Moments of a positive wave function for a linear rotor in an axial field

(a) A linear rotor has H = L² + V with V = −4 cos θ, in units of its rotational constant. E₀ is its lowest energy with L_z = 1. Enclose E₀ by the method of Handy and Bessis, with no trial state.
(b) As in (a), with V = −4 cos θ − cos²θ.

Bounds are rounded outwards (lower ones down, upper ones up). Gaps and percentages come from the rounded numbers as printed.

(a) Writing ψ = f(θ) sin θ e^(iϕ) turns H into −∇² + V on f, where ∇²f = f″ + 3f′ cot θ, with weight sin³θ, and V gains the constant 2. With c = cos θ ∈ [−1, 1] and the constant 2 included, V = 2 − 4c.

The lowest eigenfunction f is positive, so μₙ = (cⁿ, f) are moments of a positive measure; set μ₀ = 1. Moving H onto the test function gives Eμₙ = (Hcⁿ, f), which fixes each next moment.

Eμ₀ = 2μ₀ − 4μ₁ gives μ₁ = (2 − E)/4. As 1 − c ≥ 0, μ₀ − μ₁ ≥ 0, that is E ≥ −2. As c + 1 ≥ 0, μ₀ + μ₁ ≥ 0, that is E ≤ 6.

Eμ₁ = 6μ₁ − 4μ₂ gives μ₂ = (E² − 8E + 12)/16. As (c + 1)(1 − c) ≥ 0, μ₀ − μ₂ ≥ 0, that is −E² + 8E + 4 ≥ 0. Its real zeros are near −0.472 and 8.47. It is negative on [−2, −0.5], so E₀ > −0.5. By Cauchy–Schwarz, μ₀μ₂ − μ₁² ≥ 0, that is E ≤ 2.

Eμ₂ = −2μ₀ + 12μ₂ − 4μ₃ gives μ₃ = (−E³ + 20E² − 108E + 112)/64. By Cauchy–Schwarz with weight 1 − c, (μ₀ − μ₁)(μ₂ − μ₃) − (μ₁ − μ₂)² ≥ 0, that is −3E³ + 10E² + 60E − 72 ≥ 0. Its real zeros are near −3.74, 1.0704 and 6.00. It is negative on [−0.5, 1.07], so E₀ > 1.07. By Cauchy–Schwarz with weight 1 + c, (μ₀ + μ₁)(μ₂ + μ₃) − (μ₁ + μ₂)² ≥ 0, that is −3E³ + 50E² − 260E + 280 ≥ 0. Its real zero is near 1.4424. It is negative on [1.45, 2], so E₀ < 1.45.

Eμ₃ = −6μ₁ + 20μ₃ − 4μ₄ gives μ₄ = (E⁴ − 40E³ + 508E² − 2176E + 2048)/256. By Cauchy–Schwarz with weight 1 − c², (μ₀ − μ₂)(μ₂ − μ₄) − (μ₁ − μ₃)² ≥ 0, that is −E⁵ + 28E⁴ − 248E³ + 576E² + 1008E − 1728 ≥ 0. Its real zeros are near −1.78, 1.24134 and 6.00. It is negative on [1.07, 1.241], so E₀ > 1.241. By Cauchy–Schwarz with weight c², μ₂μ₄ − μ₃² ≥ 0, that is −E⁵ + 28E⁴ − 272E³ + 1176E² − 2288E + 1504 ≥ 0. Its real zeros are near 1.28878, 6.50 and 13.2. It is negative on [1.289, 1.45], so E₀ < 1.289.

Eμ₄ = −12μ₂ + 30μ₄ − 4μ₅ gives μ₅ = (−E⁵ + 70E⁴ − 1708E³ + 17224E² − 65792E + 59136)/1024.

Eμ₅ = −20μ₃ + 42μ₅ − 4μ₆ gives μ₆ = (E⁶ − 112E⁵ + 4648E⁴ − 88640E³ + 782800E² − 2787840E + 2447872)/4096. As (c + 1)³(1 − c)³ ≥ 0, μ₀ − 3μ₂ + 3μ₄ − μ₆ ≥ 0, that is −E⁶ + 112E⁵ − 4600E⁴ + 86720E³ − 759184E² + 2689536E − 2354688 ≥ 0. Its real zeros are near 1.267757, 6.13, 12.2, 19.8, 28.3 and 44.3. It is negative on [1.241, 1.2677], so E₀ > 1.2677. As (c + 1)⁴(1 − c)² ≥ 0, μ₀ + 2μ₁ − μ₂ − 4μ₃ − μ₄ + 2μ₅ + μ₆ ≥ 0, that is E⁶ − 120E⁵ + 5192E⁴ − 101408E³ + 907088E² − 3251712E + 2864640 ≥ 0. Its real zeros are near 1.272436, 6.12, 12.1, 19.8, 30.9 and 49.9. It is negative on [1.2725, 1.289], so E₀ < 1.2725.

So 1.2677 ≤ E₀ ≤ 1.2725, a gap of 0.091% of the height above the bottom of the well (5.27). Numerically (uncertified) E₀ ≈ 1.26985. On the same scale the lower bounds −2.0000, −0.5000, 1.0700, 1.2410 and 1.2677 miss it by 62%, 34%, 3.8%, 0.55% and 0.041%, and the upper bounds 6.0000, 2.0000, 1.4500, 1.2890 and 1.2725 by 90%, 14%, 3.4%, 0.36% and 0.050%.

(b) With c = cos θ ∈ [−1, 1] and the constant 2 included, V = −c² − 4c + 2.

The lowest eigenfunction f is positive, so μₙ = (cⁿ e^(−c), f) are moments of a positive measure; set μ₀ = 1. Moving H onto the test function gives Eμₙ = (H(cⁿ e^(−c)), f), which fixes each next moment.

Eμ₀ = μ₀ − 8μ₁ gives μ₁ = (1 − E)/8. As 1 − c ≥ 0, μ₀ − μ₁ ≥ 0, that is E ≥ −7. As c + 1 ≥ 0, μ₀ + μ₁ ≥ 0, that is E ≤ 9.

Eμ₁ = 2μ₀ + 5μ₁ − 10μ₂ gives μ₂ = (E² − 6E + 21)/80. As (c + 1)(1 − c) ≥ 0, μ₀ − μ₂ ≥ 0, that is −E² + 6E + 59 ≥ 0. Its real zeros are near −5.246 and 11.2. It is negative on [−7, −5.3], so E₀ > −5.3. By Cauchy–Schwarz, μ₀μ₂ − μ₁² ≥ 0, that is −E² − 14E + 79 ≥ 0. Its real zeros are near −18.3 and 4.314. It is negative on [4.4, 9], so E₀ < 4.4.

Eμ₂ = −2μ₀ + 4μ₁ + 11μ₂ − 12μ₃ gives μ₃ = (−E³ + 17E² − 127E + 111)/960. By Cauchy–Schwarz with weight 1 − c, (μ₀ − μ₁)(μ₂ − μ₃) − (μ₁ − μ₂)² ≥ 0, that is −E⁴ − 38E³ − 128E² + 2102E + 4209 ≥ 0. Its real zeros are near −32.1, −10.5, −1.900 and 6.54. It is negative on [−5.3, −2], so E₀ > −2. By Cauchy–Schwarz with weight 1 + c, (μ₀ + μ₁)(μ₂ + μ₃) − (μ₁ + μ₂)² ≥ 0, that is −E⁴ + 2E³ + 392E² − 4818E + 10569 ≥ 0. Its real zeros are near −23.8 and 2.851. It is negative on [2.9, 4.4], so E₀ < 2.9.

Eμ₃ = −6μ₁ + 6μ₂ + 19μ₃ − 14μ₄ gives μ₄ = (E⁴ − 36E³ + 522E² − 2236E + 2901)/13440. By Cauchy–Schwarz with weight 1 − c², (μ₀ − μ₂)(μ₂ − μ₄) − (μ₁ − μ₃)² ≥ 0, that is −E⁶ − 14E⁵ + 945E⁴ − 5828E³ − 83071E² + 456402E + 221391 ≥ 0. Its real zeros are near −39.9, −8.94, −0.450 and 5.53. It is negative on [−2, −0.5], so E₀ > −0.5. By Cauchy–Schwarz with weight c², μ₂μ₄ − μ₃² ≥ 0, that is −E⁶ − 14E⁵ + 753E⁴ − 4964E³ + 24353E² − 188814E + 279279 ≥ 0. Its real zeros are near −37.9, 1.7772, 7.45 and 16.5. It is negative on [1.78, 2.9], so E₀ < 1.78.

Eμ₄ = −12μ₂ + 8μ₃ + 29μ₄ − 16μ₅ gives μ₅ = (−E⁵ + 65E⁴ − 1678E³ + 17262E² − 69873E + 54225)/215040.

Eμ₅ = −20μ₃ + 10μ₄ + 41μ₅ − 18μ₆ gives μ₆ = (E⁶ − 106E⁵ + 4503E⁴ − 87340E³ + 784975E² − 2707818E + 2190105)/3870720. As (c + 1)⁵(1 − c) ≥ 0, μ₀ + 4μ₁ + 5μ₂ − 5μ₄ − 4μ₅ − μ₆ ≥ 0, that is −E⁶ + 178E⁵ − 10623E⁴ + 259996E³ − 2537599E² + 7571634E + 614655 ≥ 0. Its real zeros are near −0.079, 5.47, 13.2, 26.4, 47.9 and 85.1. It is negative on [−0.5, −0.1], so E₀ > −0.1.

So −0.10 ≤ E₀ ≤ 1.78, a gap of 31% of the height above the bottom of the well (6.00). Numerically (uncertified) E₀ ≈ 1.000. On the same scale the lower bounds −7.00, −5.30, −2.00, −0.50 and −0.10 miss it by 133%, 105%, 50%, 25% and 18%, and the upper bounds 9.00, 4.40, 2.90 and 1.78 by 133%, 57%, 32% and 13%.